Entropy of a four-state model with anisotropic exclusions on the square lattice

Each site of the infinite square lattice is in one of the states a, b, c, d. Neighbours along x may not form the pairs ad, bb, cc or cd, and neighbours along y may not form the pairs aa, ab or bc, in either order. All allowed configurations have weight 1. Bound κ = lim Z^(1/N), where Z sums these weights on a rectangle of N sites with free boundaries. The entropy per site is ln κ.

Bounds are rounded outwards (lower ones down, upper ones up). Gaps and percentages come from the printed numbers.

Let λₙ and μₙ be the growth factors of Z per row on an open strip and on a cylinder, with rows of n sites along y. Building Z column by column instead uses a matrix S that is symmetric, because the weights are mirror symmetric. Rayleigh's principle for S, with half of a strip as trial vector, gives κ^(n−m) ≥ λₙ/λₘ for odd m < n, and tr Sⁿ gives κⁿ ≤ μₙ for even n (Calkin–Wilf).

Each growth factor is the top eigenvalue of a transfer matrix T. Rows equivalent under spatial symmetry form one class, as do those joined by a slash, which continue alike. Entry (i, j) sums the weights of all rows of class j that can follow one of class i. Rows that are forbidden, or that nothing can follow, are left out.

Strip of 1, on a, b, c, d: T = [1 1 1 0; 1 0 1 1; 1 1 0 0; 0 1 0 1] has the characteristic factor x⁴ − 2x³ − 3x² + 3x + 2, so λ₁ ≈ 2.5962.
Strip of 2, on ac, ad, bb, bd, cc, cd, dd: T = [1 0 1 0 0 0 0; 0 1 1 1 0 1 0; 2 2 0 0 1 2 1; 0 1 0 1 0 1 1; 0 0 1 0 0 0 0; 0 1 1 1 0 0 0; 0 0 1 2 0 0 1] maps (13, 29, 41, 26, 10, 23, 30) to (54, 119, 170, 108, 41, 96, 123), so 41/10 ≤ λ₂ ≤ 96/23. Numerically, λ₂ ≈ 4.1357. Closing it changes nothing, so μ₂ = λ₂.
Cylinder of 3, on acc/ccc, acd, add, bbb, bbd, bdd, ccd, cdd, ddd: T = [0 0 0 1 0 0 0 0 0; 0 1 0 1 1 0 0 0 0; 0 0 1 1 2 1 0 1 0; 4 6 3 0 0 0 3 3 1; 0 2 2 0 0 1 1 2 1; 0 0 1 0 1 2 0 1 1; 0 0 0 1 1 0 0 0 0; 0 0 1 1 2 1 0 0 0; 0 0 0 1 3 3 0 0 1] maps (8, 15, 30, 55, 33, 27, 13, 26, 41) to (55, 103, 204, 370, 223, 184, 88, 178, 276), so 370/55 ≤ μ₃ ≤ 55/8. Numerically, μ₃ ≈ 6.7853.

Each eigenvalue lies between a Rayleigh quotient and the largest ratio (Tv)ᵢ/vᵢ of a positive vector (Collatz–Wielandt), and what follows uses those enclosures unrounded, or the exact values. The table takes the best m, and gives the least gap so far in ln κ over the entropy, Δ ≈ 0.630 per site. The time at n = 5 includes finding μ₅.
n | m | κ ≥ | κ ≤ | gap/Δ | time
2 | 1 | 1.5930 | 2.0337 | 39% | <0.01 s
3 | 1 | 1.7852 | – | 21% | <0.01 s
4 | 3 | 1.8199 | 1.8930 | 6.3% | <0.01 s
5 | 3 | 1.8592 | – | 2.9% | 0.01 s
6 | 5 | 1.8682 | 1.8811 | 1.1% | 0.06 s
7 | 5 | 1.8750 | – | 0.52% | 0.06 s
8 | 7 | 1.8764 | 1.8790 | 0.22% | 2 s
9 | 7 | 1.8776 | – | 0.12% | 2 s

Parity matters here: λ₃/λ₂ = 2.001 exceeds κ. Strips and cylinders with rows along x give 1.867 ≤ κ ≤ 1.896 up to n = 6.

Altogether 1.8776 ≤ κ ≤ 1.8790, so 0.62999 ≤ ln κ ≤ 0.63074. Averaging each interaction independently, like Pauling, gives κ ≈ 4 × 11/16 × 5/8 = 1.7188, whose logarithm lies 14% of Δ below the lower bound.